The Neumann gap of a polyomino of 16 squares

· · A · · ·
· · B · · ·
C D E F · G
H I J K L M
· · N O · ·
· · P · · ·

With ∂ψ/∂n = 0 on the boundary of these 16 unit squares, the continuum −∇² has λ₁ = 0. Bound λ₂. Where is its eigenfunction steepest?

Bounds are rounded outwards (lower ones down, upper ones up). Widths come from the printed bounds.

Let m be the mean of ψ on a square. Over adjacent pairs, Σ(m − m′)² ≤ ∫|∇ψ|², and the variance within the squares is at most ∫|∇ψ|²/π². Adding the variances between and within them gives 1/λ₂ ≤ 1/a + 1/π², where a is the gap of the squares' graph Laplacian.

Dropping CH, DI, FK and NO leaves a tree. Join every pair of squares by its path. By Cauchy–Schwarz, 16/a is at most the largest total length of the paths through one link.

link | smaller side | sizes | each side's summed distances to it | total length
EJ | ABCDEF | 6, 10 | 7, 18 | 6×10 + 10×7 + 6×18 = 238
JK | GKLMO | 5, 11 | 7, 19 | 5×11 + 11×7 + 5×19 = 227
KL | GLM | 3, 13 | 3, 31 | 3×13 + 13×3 + 3×31 = 171
LM | GM | 2, 14 | 1, 44 | 2×14 + 14×1 + 2×44 = 130
BE | AB | 2, 14 | 1, 32 | 2×14 + 14×1 + 2×32 = 106
DE | CD | 2, 14 | 1, 32 | 2×14 + 14×1 + 2×32 = 106
IJ | HI | 2, 14 | 1, 28 | 2×14 + 14×1 + 2×28 = 98
JN | NP | 2, 14 | 1, 28 | 2×14 + 14×1 + 2×28 = 98
GM | G | 1, 15 | 0, 58 | 15 + 58 = 73
AB | A | 1, 15 | 0, 46 | 15 + 46 = 61
CD | C | 1, 15 | 0, 46 | 15 + 46 = 61
HI | H | 1, 15 | 0, 42 | 15 + 42 = 57
NP | P | 1, 15 | 0, 42 | 15 + 42 = 57
KO | O | 1, 15 | 0, 36 | 15 + 36 = 51
EF | F | 1, 15 | 0, 34 | 15 + 34 = 49

So a ≥ 8/119 and λ₂ ≥ 0.0667. The full Laplacian has the diagonal (1, 2, 2, 3, 4, 2, 1, 2, 3, 4, 4, 2, 2, 3, 2, 1). With 0.176 taken off it, the pivots are 0.824, 0.610, 1.82, 2.28, 1.75, 1.25, 0.824, 1.10, 0.610, −1.30, 7.12, 1.68, 0.016, 1.69, 1.25, 0.233. Only J's is negative, so a > 0.176 and λ₂ ≥ 0.172. From above, try a bilinear ψ with these corner values:

 ·  · −9 −9  ·  ·  ·
 ·  · −8 −8  ·  ·  ·
−9 −8 −6 −4  0 20 19
−9 −8 −5 −1  4 16 19
−9 −7 −3  0  5 14 18
 ·  ·  0  1  2  ·  ·
 ·  ·  1  1  ·  ·  ·

Summed from A to P, ∫|∇ψ|² = (6 + 64 + 6 + 40 + 82 + 196 + 46 + 16 + 88 + 88 + 156 + 672 + 88 + 52 + 76 + 4)/6 = 280, ∫ψ² = (2604 + 1552 + 2604 + 1660 + 616 + 100 + 12340 + 2458 + 1234 + 226 + 222 + 3756 + 10144 + 34 + 178 + 22)/36 = 6625/6 and ∫ψ = −3/2. Without its mean, ψ gives λ₂ ≤ 0.254. On triangles of diameter h, Crouzeix–Raviart elements with Liu's correction, and conforming linear ones, give these lower and upper bounds:

h | edges | lower | upper | width/upper | time
1 | 109 | 0.195 | 0.254 | 23% | 7 ms
1/2 | 410 | 0.209 | 0.233 | 10% | 10 ms
1/4 | 1588 | 0.2159 | 0.2250 | 4.0% | 30 ms
1/8 | 6248 | 0.2185 | 0.2221 | 1.6% | 0.2 s (also bounding λ₃ to λ₆)

As the last mesh also gives λ₃ ≥ 0.399, the level is simple. An accurate trial state spends these percentages of its kinetic energy in each square, uncertified (rounding makes the sum 97%):

 ·  · <1  ·  ·  ·
 ·  ·  3  ·  ·  ·
<1  2  6  8  ·  3
<1  4  6 16 36  8
 ·  ·  2  3  ·  ·
 ·  · <1  ·  ·  ·

K, L and M take 60% of it, on 19% of the area.